Bound states of a waveguide link with two leads

· · · · A · ·
· · · B C D →
← E · · F G ·
· H I J K L M
· · N · · O ·

The lettered columns are 3, 3, 2, 2, 2 and 2 wide, and the rows, from the top, 2, 2, 2, 2 and 3 high. Each arrow continues its row or column to infinity. With hard walls, bound the eigenvalues λₙ of −∇² below the continuum.

Bounds are rounded outwards (lower ones down, upper ones up). Gaps and binding energies come from the printed numbers.

The leads are 2 wide, so the continuum's edge is π²/4 = 2.467401. Cutting off the leads and separating these pieces, with Neumann conditions on all sides that aren't entirely wall, can only lower any level that lies below the edge:

piece | size | hard on | levels/π²
A | 2×2 | left, right, top | too high: (1/2)² + (1/4)² = 5/16
B | 2×2 | left, bottom, top | too high: (1/4)² + (1/2)² = 5/16
CD, KL | 4×2 | no side | 0 + 0 = 0; (1/4)² + 0 = 1/16; too high: 0 + (1/2)² = 1/4
EH | 3×4 | bottom, top | 0 + (1/4)² = 1/16; (1/3)² + (1/4)² = 25/144; too high: 0 + (1/2)² = 1/4
FG | 4×2 | left, right | (1/4)² + 0 = 1/16; too high: (1/2)² + 0 = 1/4
I | 3×2 | top | 0 + (1/4)² = 1/16; (1/3)² + (1/4)² = 25/144; too high: (2/3)² + (1/4)² = 73/144
J | 2×2 | bottom, top | too high: 0 + (1/2)² = 1/4
M | 2×2 | right, bottom, top | too high: (1/4)² + (1/2)² = 5/16
N | 3×3 | left, right, bottom | (1/3)² + (1/6)² = 5/36; too high: (1/3)² + (1/2)² = 13/36
O | 2×3 | left, right, bottom | too high: (1/2)² + (1/6)² = 5/18

With ten values below 1/4, at most ten levels lie there. Hard walls around CDFGKL (4×6, with 13/144 and 25/144), EH (3×4, with 25/144) and IN (3×5, with 34/225) prove at least four.

Cut each lead off. A hard wall at the cut raises the levels. A Robin wall with the coefficient κ = √(t − ε), where t is that lead's threshold, can only lower any level that lies below the energy ε. With ε at the edge, finite elements (Lehmann–Goerisch from below, Ritz from above) bracket the count:

lead kept, in widths | Robin levels ≥ | hard levels ≤ | count | time
0 | 0.7508, 1.255, 1.301, 1.394, 2.009, 2.095, 2.318, 2.488 | 0.7873, 1.292, 1.355, 1.593, 2.096, 2.214, 2.375, 2.787 | 7 | 0.7 s
1/2 | 0.7707, 1.280, 1.327, 1.477, 2.089, 2.096, 2.328, 2.491 | 0.7730, 1.284, 1.334, 1.503, 2.096, 2.146, 2.351, 2.626 | 7 | 0.8 s
3/2 | 0.7717, 1.282, 1.330, 1.489, 2.094, 2.113, 2.334, 2.484 | 0.7719, 1.283, 1.331, 1.490, 2.096, 2.120, 2.340, 2.543 | 7 | 0.8 s

Putting ε at each level gives the lower bounds below, and trial tails that decay at the rate κ give the upper ones. Binding is the edge minus the upper bound.

n | κ | lower | upper | binding/edge | gap/binding
1 | 1.302 | 0.771808 | 0.771814 | 68.7% | 0.00035%
2 | 1.088 | 1.28237 | 1.28241 | 48.0% | 0.0034%
3 | 1.065 | 1.33076 | 1.33083 | 46.1% | 0.0062%
4 | 0.9887 | 1.48953 | 1.48955 | 39.6% | 0.0020%
5 | 0.6102 | 2.09485 | 2.09495 | 15.1% | 0.027%
6 | 0.5921 | 2.11658 | 2.11667 | 14.2% | 0.026%
7 | 0.3607 | 2.33723 | 2.33725 | 5.27% | 0.015%

So exactly seven levels lie below the edge. The maps give the trial probabilities in percent (uncertified), with the sign of ψ, or ± where both signs matter.

n = 1, with under 1% in the leads:
 ·  ·  · <1  ·  ·
 ·  · <1 13 11  ·
<1  ·  · 26 26  ·
<1 <1 <1 11 13 <1
 · <1  ·  · <1  ·

n = 2, with under 1% in the leads:
  ·   ·   ·  <1   ·   ·
  ·   ·  <1  <1  <1   ·
 +7   ·   ·  <1  <1   ·
+12 +40  +2  <1  <1  <1
  · +39   ·   ·  <1   ·

n = 3, with 1% in the leads:
  ·   ·   ·  −2   ·   ·
  ·   ·  −1 −26 −14   ·
 <1   ·   ·  ±6  ±6   ·
 <1  <1  <1 +14 +26  +2
  ·  <1   ·   ·  +2   ·

n = 4, with 2% in the leads:
  ·   ·   ·  <1   ·   ·
  ·   ·  <1  <1  <1   ·
+41   ·   ·  <1  <1   ·
+36  −7  −1  <1  <1  <1
  · −13   ·   ·  <1   ·

n = 5, with under 1% in the leads:
  ·   ·   ·  +4   ·   ·
  ·   ·  +4 +19  ±1   ·
 <1   ·   · −12  −5   ·
 <1  <1  −2  −6 +31  +7
  ·  <1   ·   ·  +9   ·

n = 6, with 6% in the leads:
  ·   ·   ·  −3   ·   ·
  ·   ·  −5 −18 +20   ·
 <1   ·   ·  −8 +14   ·
 <1  <1  −4 −15  +4  +1
  ·  +1   ·   ·  +1   ·

n = 7, with 4% in the leads:
  ·   ·   ·  <1   ·   ·
  ·   ·  <1  <1  −2   ·
 +5   ·   ·  +1  <1   ·
 ±4 −28  −6  <1  <1  <1
  · +50   ·   ·  <1   ·